The Lipkin–Meshkov–Glick model with 8 fermions: bounds from sums of squares

Eight fermions occupy two 8-fold levels a distance 30 apart, in the multiplet of largest quasi-spin. They have the pair-scattering term −(S₊² + S₋²)/2, an exchange term −2 (S_x² + S_y²) and a one-body mixing −2 S_x. On the 9 states of S = 4, with [S_x, S_y] = iS_z,
H = −3 S_x² − S_y² − 2 S_x + 30 S_z.
Bound the lowest eigenvalue E.

Bounds are rounded outwards (lower ones down, upper ones up). Gaps and percentages come from the printed numbers, unless stated otherwise.

A coherent state along the unit vector n has ⟨S_x²⟩ = 14 n_x² + 2, so ⟨H⟩ = −42 n_x² − 14 n_y² − 8 n_x + 120 n_z − 8. At n = (0.21, 0, −√0.9559), E ≤ −128.856. At the unrounded minimum the curvatures of ⟨H⟩/S are 10.56 and 23.66, so harmonic fluctuations would lower its −128.8566 by (√23.66 − √10.56)²/4, to −129.5083 (uncertified). With m the projection on the unrounded best n, the states m = 3 and 2 lie 17.1 and 37.8 above m = 4, and |⟨4|H|2⟩| ≈ 4.95. Mixing m ≥ 2 gives E ≤ −129.4985 and m ≥ 0 gives E ≤ −129.5274.

Berezin–Lieb. H is an integral over coherent-state projectors, which resolve the identity, of a function found by S_x → 5 n_x and S_x² → 5·5.5 n_x² − 2.5. So E is at least that function's minimum on the sphere. The function is −82.5 n_x² − 27.5 n_y² − 10 n_x + 150 n_z + 10. Adding 91.3 (n² − 1) and completing squares, E ≥ 10 − 91.3 − 5²/8.8 − 75²/91.3 ≥ −145.751.

Real squares. Adding 3.6 times the Casimir S_x² + S_y² + S_z² = 20 gives H + 72 = 0.6 S_x² + 2.6 S_y² + 3.6 S_z² − 2 S_x + 30 S_z. Completing each square, E ≥ −72 − 1²/0.6 − 15²/3.6 ≥ −136.167. Equality would need the sharp values S_x ≈ 1.67, S_y = 0 and S_z ≈ −4.17, against ΔS_x ΔS_y ≥ |⟨S_z⟩|/2 ≈ 2.085.

Complex squares are positive too, and bring in the commutators:
A = 0.71 S_x − 1.3 iS_y − 0.45, A†A = 0.5041 S_x² + 1.69 S_y² − 0.639 S_x + 0.923 S_z + 0.2025,
B = 3.71 S_z − 1.1 iS_y + 14.35, B†B = 1.21 S_y² + 13.7641 S_z² − 4.081 S_x + 106.477 S_z + 205.9225.
With 3.71 times the Casimir,
H + 74.2 = 0.71 S_x² + 2.71 S_y² + 3.71 S_z² − 2 S_x + 30 S_z = A†A/0.71 + B†B/3.71 + r S_y² − 0.45²/0.71 − 14.35²/3.71,
where r = 2.71 − 1.3²/0.71 − 1.1²/3.71 ≈ 0.0036 > 0. So E ≥ −74.2 − 0.45²/0.71 − 14.35²/3.71 ≥ −129.990.

Diagonalization gives E ≤ −129.528376, which is about 0.672 below the best coherent state's −128.8566. Gaps are shares of that 0.672. The ground state's unrounded moments give ⟨A†A/0.71⟩ ≈ 0.20, ⟨B†B/3.71⟩ ≈ 0.26 and ⟨r S_y²⟩ ≈ 0.0050. The harmonic estimate is too high by 3.0%. The best sums of squares of polynomials of degree d in the spin give these bounds, beside the (uncertified) moments of their dual solutions. Each row has its own certificate, which isn't printed, so d = 1 can beat the rounded squares above.
d | operators | E ≥ | gap | ⟨S_x²⟩ | ⟨S_y²⟩ | ⟨S_z²⟩ | ⟨S_x⟩ | ⟨S_z⟩ | time
1 | 4 | −129.986040 | 68% | 3.93 | 1.06 | 15.02 | 0.63 | −3.86 | 10 ms
2 | 9 | −129.528383 | 0.0010% | 3.28 | 1.39 | 15.33 | 0.73 | −3.89 | 60 ms
exact | – | −129.528377 | – | 3.28 | 1.39 | 15.33 | 0.73 | −3.89 | –

For other spins, with the linear terms multiplied by S/4, the energy, that scale and each method's gap are below. The row S = 4 uses the figures above, and the others unrounded ones.
S | E ≤ | scale | Berezin–Lieb | real squares | d = 1 | d = 2
2 | −34.413 | 0.249 | 3738% | 1261% | 166% | ≤0.01%
4 | −129.528 | 0.672 | 2414% | 988% | 68% | 0.0010%
8 | −501.545 | 1.53 | 2024% | 903% | 30% | ≤0.01%
16 | −1972.747 | 3.20 | 1911% | 882% | 13% | ≤0.01%